Raising a lower bound with batches of operators: 6 electrons in 5 orbitals of cyclopropanol with its C2–C4 bond stretched to 1.70 Å

Cyclopropanol (C₃H₆O, SMILES OC1CC1, with its heavy atoms numbered from the left), with its C2–C4 bond stretched from 1.49 to 1.70 Å. Bond lengths in Å: C4–H9 1.07. We keep 6 electrons in 5 atom-centred combinations of RHF/cc-pVDZ orbitals, and freeze the other 26. They are 1 = sp(C4→H9), 2 = s(H9), 3 = p(O), 4 = sp(C2→C4), 5 = sp(C4→C2).

Let a_p and b_p remove an up and a down electron from orbital p, and E_pq = a_p†a_q + b_p†b_q. Then H = Σ h_pq E_pq + ½ Σ (pq|rs) (E_pq E_rs − δ_qr E_ps) is defined by these rounded integrals, with h_pq = h_qp and (pq|rs) = (qp|rs) = (rs|pq). Any others are set to zero. That can drop small repulsion integrals, apart from their mean field, which we add to h. With that and the rounding, this H is only a model of the active space. Energies are in millihartree.
h11 = −2259, h22 = −1778, h33 = −2128, h44 = −2041, h55 = −2220, h12 = −425, h13 = −5, h14 = −4, h15 = −125, h23 = 3, h24 = −17, h25 = −43, h34 = 86, h45 = −259
(11|11) = 817, (11|22) = 507, (11|33) = 185, (11|44) = 323, (11|55) = 620, (22|22) = 803, (22|33) = 148, (22|44) = 235, (22|55) = 376, (33|33) = 777, (33|44) = 335, (33|55) = 217, (44|44) = 729, (44|55) = 408, (55|55) = 689
(12|12) = 16, (14|14) = 3, (15|15) = 64, (25|25) = 6, (34|34) = 4, (45|45) = 11
(11|12) = 4, (11|13) = −5, (11|14) = 10, (11|15) = 15, (11|24) = −3, (11|25) = 5, (11|34) = 7, (11|35) = −4, (11|45) = −16, (22|12) = 26, (22|13) = −3, (22|14) = 7, (22|15) = 12, (22|25) = −15, (22|34) = 4, (22|45) = −3, (33|12) = −3, (33|13) = −2, (33|14) = −8, (33|15) = 4, (33|23) = 2, (33|25) = 6, (33|34) = 3, (33|35) = −5, (33|45) = −4, (44|12) = −5, (44|14) = −15, (44|15) = 22, (44|24) = −5, (44|25) = 12, (44|34) = 14, (44|45) = 3, (55|12) = −16, (55|13) = −2, (55|14) = 3, (55|15) = 32, (55|24) = −3, (55|25) = 14, (55|34) = 8, (55|35) = −4, (55|45) = 2
(12|15) = 4, (12|25) = −2, (14|15) = −6, (15|34) = 2, (15|45) = 6

E₀ is the lowest energy of this finite-basis H for 6 electrons with total spin 0. ⟨H⟩ is linear in the moments γ_pq = ⟨E_pq⟩ and Γ(pq|rs) = ⟨E_pq E_rs⟩ − δ_qr γ_ps, the spin-free one- and two-electron reduced density matrices (RDMs). As H is real, we can take the state to be real, with γ_pq = γ_qp and Γ(pq|rs) = Γ(rs|pq) = Γ(qp|sr). Minimizing ⟨H⟩ over all values of the moments that meet a chosen set of necessary conditions is a semidefinite program, and gives a lower bound (the variational 2-RDM method, or bootstrap).

Our operators are the excitations E_pq, the triplet excitations M_pq = √6 b_p†a_q, the singlet pairs S_pq = b_q a_p + b_p a_q, the triplet pairs T_pq = √6 a_q a_p, the hole pairs S† and T†, and c_p = √2 a_p and c†. The square roots only clear fractions. Averaging a state over all directions of its spin leaves γ and Γ unchanged, so we always do so, for trial states too. Then γ and Γ determine the averages of our operators' products, through ⟨a_p†a_q⟩ = γ_pq/2, ⟨a_p†b_r†b_s a_q⟩ = [2Γ(pq|rs) + Γ(ps|rq)]/6 and ⟨a_p†a_r†a_s a_q⟩ = [Γ(pq|rs) − Γ(ps|rq)]/6, and the same with a and b exchanged.

The N-representability conditions that we impose are:
- Sum rules, two for the number of electrons and one for the total spin: Σ γ_pp = 6, Σ_r Γ(pq|rr) = 5γ_pq and Σ_r Γ(pr|rq) = −γ_pq.
- The square O†O has ⟨O†O⟩ ≥ 0 for every real combination O of the operators in a chosen basis, so that their moment matrix ⟨A†B⟩ is positive semidefinite. It has a block for each type of operator, and the constant 1 counts as type E. Complete blocks give the P (S, T), Q (S†, T†) and G (E, M) conditions.

For a cubic operator O, the three-body terms cancel in the anticommutator {O†, O} = O†O + OO†, which we take as its square. So ⟨{O†, O}⟩ ≥ 0 is one more condition on the same moments (Erdahl). Cubic operators in the basis get blocks of their own, with entries ⟨{A†, B}⟩. The blocks Ec and Ma hold the products E_pq c_r (spin 1/2) and M_pq a_r (spin 3/2), and if complete they give the T2 condition. Sc and Ta hold S_pq c_r (spin 1/2) and T_pq a_r (spin 3/2), and give T1. Not all are independent, as S_pq c_r + S_qr c_p + S_rp c_q = 0.

This H is small enough to diagonalize, so we do that first. To make a trial state, we take the main kets of the exact lowest state, and optimize and round their amplitudes. This trial state, which we don't normalize, gives an upper bound. In its kets, pq creates the singlet pair a_p†b_q† + a_q†b_p†, and pp creates a_p†b_p†.
ψ = 500|12 33 45⟩ + 471|11 33 45⟩ + 410|12 33 55⟩ + 369|11 33 55⟩ + 359|11 33 44⟩ + 358|22 33 45⟩ + 344|12 33 44⟩ + 324|22 33 55⟩ + 231|22 33 44⟩ + 100|12 35 44⟩ + 92|11 35 44⟩ − 86|12 34 55⟩ − 76|11 34 55⟩ + 73|22 35 44⟩ − 71|22 34 55⟩ + 21|15 24 33⟩ − 16|33 44 55⟩ − 14|11 24 33⟩ − 13|11 23 44⟩ − 13|11 23 45⟩ − 13|24 33 55⟩ + 11|12 44 55⟩ − 10|11 22 33⟩ + 10|13 22 45⟩ − 9|11 23 55⟩ + 9|11 44 55⟩ + 9|22 44 55⟩ + 8|13 22 44⟩ + 8|13 22 55⟩ − 7|14 33 55⟩ + 5|15 23 44⟩ − 5|15 33 44⟩ − 4|11 25 33⟩ + 3|11 22 34⟩ + 3|14 22 33⟩ − 2|15 22 33⟩ − |11 25 44⟩
Its energy is U ≈ −8757.792, and its correlation energy, counted from the determinant of its most occupied natural orbitals, is 35. The orbitals hold 1.11, 0.89, 1.96, 0.97 and 1.08 electrons, each rounded separately. By the gap we mean U minus the lower bound, and by a gain or loss a rise or fall of the lower bound. We also use E₀ to judge our progress and decide when to stop.

We start with every linear and quadratic operator in the basis. The bound is then −8758.855.

For a large molecule, one solve for each operator is too slow, so here we add batches of up to 7. A candidate is an operator or small group that would give its block a negative eigenvalue at the minimizer, and its square is that of the lowest eigenvector. In each round we shortlist up to 80 candidates, by cheap estimates that use ψ. Choices are made before rounding, and ties or very near ties are broken arbitrarily. Gains, losses and computed bounds follow from the rounded gaps, so a very small gain or loss shows as zero. Moments, matrix entries, weights and other diagnostics are each rounded from unrounded values, so they can disagree in the last digits, or show as zero when small. Numbers are computed in floating point unless they are called proved. Proved bounds are rounded outwards, and the windows between them come from the printed numbers, as do percentages. By the minimizer we mean the optimal moments, taken near their analytic centre if they aren't unique.

If a square averages to −v at the minimizer, forcing it up to zero should raise the bound by about kv²/2, where k is its stiffness. A new operator often gains more than that, since it allows other squares too. One extra solve gives the stiffness of every square: 1/k = gᵀ(∇²Φ)⁻¹g, where g is the gradient of that average with respect to the independent moments, and Φ = −μ Σ log det is the interior-point solver's barrier, summed over the blocks and scalar inequalities, at the central path's point with μ = gap/200.

Candidates can overlap, if they push the minimizer the same way. With C_ij = g_iᵀ(∇²Φ)⁻¹g_j, the overlap of two is C_ij/√(C_ii C_jj), and a batch's joint estimate is the maximum of w·v − wᵀCw/2 over weights w ≥ 0. We fill batches in several ways: by violation per operator, by estimate per operator, by whatever adds most to the joint estimate per operator, and by estimate within each of the two most promising blocks, if that gives a full batch that is new. To offset the factors √6, we divide the violations in blocks Ma and Ta by 1.5 before comparing them. We then solve again for each batch and keep the best. The gains of single candidates and pairs are shown only for comparison, and the pairs are mostly those with the lowest and highest overlaps.

The dual solution is a certificate: it writes ⟨H⟩ as the bound plus nonnegative terms, such as weighted squares. A term's slack is its value in ψ, so the slacks add up to the gap and show where the bound, or ψ, falls short. In a tight certificate, an operator's square can therefore have a large weight only if the operator nearly annihilates ψ. A certificate's split into squares isn't unique, so squares that we quote in different places can come from different splits.

Round 1. The gap is 1.063.
Terms with most slack, taking at most one from each block: the square of E11 + 0.93 E22 − 0.31 E15 − 1.81 + … with weight 252 has 0.41; the square of M11 + 0.46 M21 − 0.4 M12 + 0.34 M54 + … with weight 72 has 0.22.
The off-diagonal moments that lower the minimizer's energy most, relative to ψ, are Γ(15|51) = −0.615 (−0.607 in ψ; coefficient 64 in ⟨H⟩, counting every term with this moment), Γ(15|15) = −0.010 (−0.007 in ψ; coefficient 64 in ⟨H⟩), Γ(15|55) = 0.0065 (0.0088 in ψ; coefficient 64 in ⟨H⟩) and Γ(15|44) = 0.0102 (0.0134 in ψ; coefficient 44 in ⟨H⟩).
The candidates in any of the batches:
add | lowest eigenvector of the enlarged matrix | eigenvalue −v | eigenvector's square in ψ | k | kv²/2 | gain
E42c2, E51c2, E52c1 | 0.8 E51c2 − 0.6 E52c1 + 0.2 E42c2 | −0.0028 | 0.0037 | 21000 | 0.082 | 0.071
M11a2, M51a3, M51a4, M52a5 | 0.9 M11a2 − 0.4 M51a4 + 0.3 M52a5 − 0.07 M51a3 | −0.0046 | 0.0019 | 18000 | 0.19 | 0.261
M11a2, M51a4, M52a5 | M11a2 + 0.1 M52a5 − 0.1 M51a4 | −0.0021 | 0.0020 | 46000 | 0.10 | 0.110
M22a5, M43a5, M44a5 | M44a5 + 0.2 M43a5 − 0.04 M22a5 | −0.0016 | 0.0021 | 54000 | 0.069 | 0.057
S11c4, S15c2, S25c1 | 0.8 S15c2 − 0.6 S25c1 + 0.09 S11c4 | −0.0035 | 0.0019 | 22000 | 0.13 | 0.169
S15c2, S25c1, S44c5, S55c4 | 0.7 S15c2 − 0.6 S25c1 − 0.4 S55c4 − 0.3 S44c5 | −0.0033 | 0.0028 | 36000 | 0.20 | 0.181
Some pairs of them:
one | other | overlap | gain from both
E42c2, E51c2, E52c1 | M11a2, M51a3, M51a4, M52a5 | 0.85 | 0.261
M11a2, M51a4, M52a5 | S11c4, S15c2, S25c1 | 0.84 | 0.171
M22a5, M43a5, M44a5 | S11c4, S15c2, S25c1 | 0.36 | 0.182
The batches:
filled by | candidates | sum of estimates | joint estimate | gain
most violated | S11c4, S15c2, S25c1; E42c2, E51c2, E52c1 | 0.212 | 0.14 | 0.169
highest estimates | S15c2, S25c1, S44c5, S55c4; M11a2, M51a4, M52a5 | 0.30 | 0.20 | 0.187
best joint estimate | S15c2, S25c1, S44c5, S55c4; M22a5, M43a5, M44a5 | 0.269 | 0.21 | 0.182
block Ma only | M11a2, M51a3, M51a4, M52a5; M22a5, M43a5, M44a5 | 0.259 | 0.19 | 0.312
We keep M11a2, M22a5, M43a5, M44a5, M51a3, M51a4 and M52a5.

Round 2. The gap is 0.751.
The candidates in any of the batches:
add | eigenvector | −v | in ψ | k | kv²/2 | gain
M11a3 | M11a2 − 0.2 M51a4 + 0.2 M52a5 + 0.025 M11a3 + … | −0.0010 | 0.00042 | 210000 | 0.11 | 0.119
M12a3 | M11a2 − 0.2 M51a4 + 0.2 M52a5 + 0.03 M12a3 + … | −0.0010 | 0.00045 | 230000 | 0.12 | 0.118
M12a4 | 0.7 M11a2 + 0.5 M44a5 − 0.3 M51a4 − 0.07 M12a4 + … | −0.00088 | 0.00059 | 130000 | 0.050 | 0.053
M13a5, M14a5 | 0.8 M14a5 + 0.4 M11a2 − 0.3 M51a4 + 0.3 M52a5 + … | −0.0045 | 0.0012 | 18000 | 0.18 | 0.207
M21a3 | M11a2 − 0.2 M51a4 + 0.2 M52a5 − 0.03 M21a3 + … | −0.0010 | 0.00043 | 210000 | 0.11 | 0.117
M21a4 | 0.8 M11a2 + 0.4 M44a5 − 0.3 M51a4 + 0.1 M21a4 + … | −0.0013 | 0.00027 | 120000 | 0.10 | 0.102
M22a3 | M11a2 − 0.2 M51a4 + 0.2 M52a5 − 0.025 M22a3 + … | −0.0010 | 0.00042 | 200000 | 0.10 | 0.119
M41a2 | 0.9 M41a2 + 0.4 M44a5 − 0.3 M11a2 + 0.08 M43a5 + … | −0.0026 | 0.0012 | 37000 | 0.13 | 0.155
S11c2, S15c3, S15c4, S55c2 | 0.8 S11c2 − 0.6 S15c4 − 0.3 S55c2 − 0.1 S15c3 | −0.0036 | 0.0025 | 12000 | 0.078 | 0.074
S11c4, S15c2, S25c1 | 0.8 S15c2 − 0.6 S25c1 + 0.05 S11c4 | −0.00034 | 0.0016 | 46000 | 0.003 | 0.002
Some pairs of them:
one | other | overlap | gain from both
M11a3 | M22a3 | 1.00 | 0.119
M12a3 | M21a3 | 0.96 | 0.118
M12a4 | M41a2 | −0.32 | 0.239
M21a3 | M41a2 | 0.05 | 0.250
The batches:
filled by | candidates | sum of estimates | joint estimate | gain
most violated | M41a2; M13a5, M14a5; S11c2, S15c3, S15c4, S55c2 | 0.388 | 0.18 | 0.233
highest estimates | M41a2; M12a3; M11a3; M22a3; M21a3; M21a4; M12a4 | 0.720 | 0.31 | 0.444
best joint estimate | M41a2; M21a4; M13a5, M14a5; M11a3; M12a4; M12a3 | 0.690 | 0.40 | 0.448
block Sc only | S11c2, S15c3, S15c4, S55c2; S11c4, S15c2, S25c1 | 0.081 | 0.078 | 0.150
We keep M11a3, M12a3, M12a4, M13a5, M14a5, M21a4 and M41a2.

Round 3. The gap is 0.303.
Terms with most slack: the square of M41a2 + 0.51 M14a5 + 0.39 M44a5 − 0.26 M11a2 + … with weight 148 has 0.06; the square of E44 − 0.81 E55 + 0.74 E54 − 0.58 E45 + … with weight 121 has 0.05; the square of M45 + 0.96 M21 − 0.74 M22 + 0.62 M54 + … with weight 4.4 has 0.020.
The candidates in any of the batches:
add | eigenvector | −v | in ψ | k | kv²/2 | gain
M11a4 | 0.6 M41a2 + 0.5 M44a5 − 0.4 M21a4 − 0.1 M11a4 + … | −0.00084 | 0.00038 | 51000 | 0.018 | 0.025
M12a5 | 0.7 M41a2 + 0.4 M44a5 + 0.3 M14a5 − 0.1 M12a5 + … | −0.00076 | 0.00067 | 43000 | 0.012 | 0.028
M21a3 | 0.6 M41a2 − 0.4 M11a3 + 0.4 M44a5 − 0.3 M21a3 + … | −0.00083 | 0.00029 | 71000 | 0.024 | 0.032
M22a4 | 0.5 M44a5 + 0.5 M41a2 − 0.4 M21a4 + 0.1 M22a4 + … | −0.00086 | 0.00045 | 58000 | 0.021 | 0.028
M24a5 | 0.8 M41a2 + 0.6 M14a5 − 0.2 M11a2 + 0.2 M24a5 + … | −0.000077 | 0.00023 | 720000 | 0.002 | 0.005
M31a2 | 0.6 M41a2 − 0.5 M11a2 + 0.4 M44a5 + 0.4 M31a2 + … | −0.00043 | 0.00035 | 150000 | 0.014 | 0.034
M41a3 | 0.9 M41a2 − 0.4 M11a2 + 0.1 M51a4 + 0.06 M41a3 + … | −0.00047 | 0.00025 | 260000 | 0.029 | 0.046
M41a4 | 0.8 M41a2 − 0.4 M11a2 − 0.3 M14a5 + 0.016 M41a4 + … | −0.00034 | 0.00028 | 250000 | 0.014 | 0.021
M42a5 | 0.8 M41a2 − 0.4 M11a2 − 0.3 M14a5 + 0.02 M42a5 + … | −0.00039 | 0.00027 | 230000 | 0.017 | 0.025
M52a3 | 0.8 M41a2 − 0.4 M11a2 − 0.2 M14a5 − 0.07 M52a3 + … | −0.00029 | 0.00030 | 240000 | 0.010 | 0.020
M52a4 | 0.9 M41a2 − 0.3 M11a2 − 0.3 M14a5 − 0.022 M52a4 + … | −0.00037 | 0.00028 | 220000 | 0.015 | 0.024
M54a5 | 0.6 M54a5 − 0.5 M14a5 + 0.4 M44a5 − 0.2 M11a2 + … | −0.00060 | 0.00049 | 31000 | 0.006 | 0.015
Some pairs of them:
one | other | overlap | gain from both
M11a4 | M24a5 | −0.12 | 0.035
M22a4 | M52a3 | −0.25 | 0.054
M41a4 | M42a5 | 0.98 | 0.027
M42a5 | M52a4 | 0.96 | 0.027
The batches:
filled by | candidates | sum of estimates | joint estimate | gain
most violated | M22a4; M11a4; M21a3; M12a5; M54a5; M41a3; M31a2 | 0.124 | 0.074 | 0.132
highest estimates | M41a3; M21a3; M22a4; M11a4; M42a5; M52a4; M41a4 | 0.138 | 0.065 | 0.114
best joint estimate | M41a3; M22a4; M31a2; M24a5; M21a3; M54a5; M52a3 | 0.106 | 0.081 | 0.131
We keep M11a4, M12a5, M21a3, M22a4, M31a2, M41a3 and M54a5. The new certificate has M22a4 in the square of M44a5 − 0.44 M41a2 − 0.25 M14a5 − 0.24 M11a2 + 0.12 M22a4 + …, with weight 73, and its cross terms with M22a4 supply −4.0 of the coefficient −6 of Γ(11|24) in ⟨H⟩.

Round 4. The gap is 0.171.
Slack in each block or other part of the certificate, leaving out any that rounds to zero: E 0.089, M 0.010, S 0.007, S† 0.021, T† 0.006, Ma 0.038.
Terms with most slack: the square of E44 − 0.8 E55 + 0.75 E54 − 0.62 + … with weight 117 has 0.045; the square of M41a2 + 0.59 M44a5 − 0.43 M11a2 + 0.35 M14a5 + … with weight 135 has 0.025; the square of S33† − 0.93 S34† − 0.8 S45† − 0.78 S55† + … with weight 32 has 0.010.
The candidates in any of the batches:
add | eigenvector | −v | in ψ | k | kv²/2 | gain
M21a5 | 0.6 M41a2 − 0.4 M12a5 − 0.3 M21a5 − 0.3 M54a5 + … | −0.00044 | 0.00015 | 32000 | 0.003 | 0.008
M31a5, M41a5, M51a5 | 0.6 M51a4 + 0.5 M41a5 + 0.3 M44a5 + 0.2 M31a2 + … | −0.0012 | 0.00009 | 11000 | 0.008 | 0.052
M32a3 | 0.5 M21a4 − 0.5 M44a5 + 0.4 M12a4 − 0.08 M32a3 + … | −0.00015 | 0.000089 | 490000 | 0.006 | 0.011
M32a4 | 0.5 M21a4 − 0.5 M44a5 + 0.4 M12a4 − 0.015 M32a4 + … | −0.00012 | 0.00010 | 460000 | 0.003 | 0.008
M32a5 | 0.6 M44a5 − 0.4 M21a4 − 0.4 M12a4 − 0.015 M32a5 + … | −0.00014 | 0.000091 | 510000 | 0.005 | 0.010
M34a5 | 0.6 M44a5 + 0.5 M34a5 − 0.3 M12a4 − 0.3 M21a4 + … | −0.00037 | 0.00018 | 110000 | 0.008 | 0.015
M42a3 | 0.9 M41a2 + 0.2 M14a5 + 0.2 M44a5 + 0.015 M42a3 + … | −0.000013 | 0.000082 | 8000000 | 0.001 | 0.002
M42a4 | 0.5 M21a4 − 0.5 M44a5 + 0.4 M12a4 + 0.08 M42a4 + … | −0.00016 | 0.000090 | 470000 | 0.006 | 0.011
M51a2 | 0.6 M51a2 − 0.4 M21a4 + 0.4 M54a5 − 0.4 M12a4 + … | −0.00038 | 0.00029 | 27000 | 0.002 | 0.005
M52a3 | 0.9 M41a2 − 0.4 M11a2 + 0.2 M21a4 − 0.04 M52a3 + … | −0.00011 | 0.000077 | 860000 | 0.005 | 0.010
M53a4 | 0.6 M44a5 + 0.4 M21a4 + 0.3 M54a5 + 0.2 M53a4 + … | −0.00026 | 0.00028 | 84000 | 0.003 | 0.007
Some pairs of them:
one | other | overlap | gain from both
M21a5 | M42a3 | −0.04 | 0.010
M32a3 | M32a4 | 0.96 | 0.013
M32a3 | M42a4 | 1.00 | 0.011
M32a4 | M53a4 | −0.20 | 0.017
The batches:
filled by | candidates | sum of estimates | joint estimate | gain
most violated | M21a5; M31a5, M41a5, M51a5; M51a2; M34a5; M53a4 | 0.024 | 0.016 | 0.082
highest estimates | M34a5; M42a4; M32a3; M32a5; M52a3; M32a4; M21a5 | 0.036 | 0.022 | 0.046
best joint estimate | M34a5; M42a4; M52a3; M31a5, M41a5, M51a5; M42a3 | 0.028 | 0.029 | 0.078
We keep M21a5, M31a5, M34a5, M41a5, M51a2, M51a5 and M53a4.

With 28 operators added, the bound is −8757.881 and the gap is 0.089. We stop here, because little is left to gain in this way.

To judge what completing one block would gain, we can add up kv²/2 over the negative eigenvectors that it would have at the last minimizer:
block | lowest eigenvalue | Σ kv²/2 | gain
Ec | −0.00067 | 0.060 | 0.066
Ma | −0.00039 | 0.015 | 0.033
Sc | −0.00036 | 0.013 | 0.023
Ta | 0 | 0 | 0.000
Completing every cubic block would leave a gap of 0.023.

Call an orbital full if it holds over 1.5 electrons in ψ, empty if under 0.5, and otherwise half-full. This is what the bound loses when a whole class of operators is taken out of the basis, leaving aside the constant and any linear operators:
block | takes electrons from | puts them into | operators | loss
Ma | half-full, half-full | half-full | 17 | 0.974
Ma | full, half-full | half-full | 8 | 0.127
Ma | half-full, half-full | full | 3 | 0.062

The sum-of-squares certificate for the conditions that we chose, rounded to rational numbers and verified in exact arithmetic, proves E₀ ≥ −8757.882. These are some of its main squares:
weight | operator | slack
114 | S45† + 0.71 S55† + 0.61 S44† + 0.18 S15† + … | 0.004
146 | M41a2 − 0.3 M44a5 + 0.27 M51a2 + 0.2 M31a2 + … | 0.005
93 | M11a2 − 0.37 M44a5 + 0.18 M41a5 + 0.14 M21a4 + … | 0.003
67 | M51a4 + 0.67 M41a5 − 0.31 M52a5 + 0.2 M12a4 + … | 0.005
42 | M51a2 + 0.93 M44a5 + 0.88 M54a5 + 0.3 M11a4 + … | 0.004
17 | M21a4 + 0.83 M12a4 + 0.51 M11a4 + 0.41 M21a3 + … | 0.003
The operator S45† + 1.1 S55† puts an electron into the bonding combination of sp(C2→C4) and sp(C4→C2), φ4 + 1.1φ5 (where φ_p is orbital p), which already holds 1.97 electrons. So its square averages to only 0.060 in ψ, against 1.2 for S45† alone.
To see why M41a5 and M51a4 go together, note that M41a5|12 33 55⟩ = −M51a4|12 33 44⟩. These kets have amplitudes 410 and 344 in ψ, so they cancel in M41a5 + 1.2 M51a4. Its square averages to 0.27 in ψ, against 1.1 for M41a5 alone.

With the trial state, we have proved −8757.882 ≤ E₀ ≤ −8757.792, a window of 0.090, or 0.26% of ψ's correlation energy. Our earlier diagonalization gave E₀ ≈ −8757.814, so the lower bound is off by 0.068 and the upper by 0.022.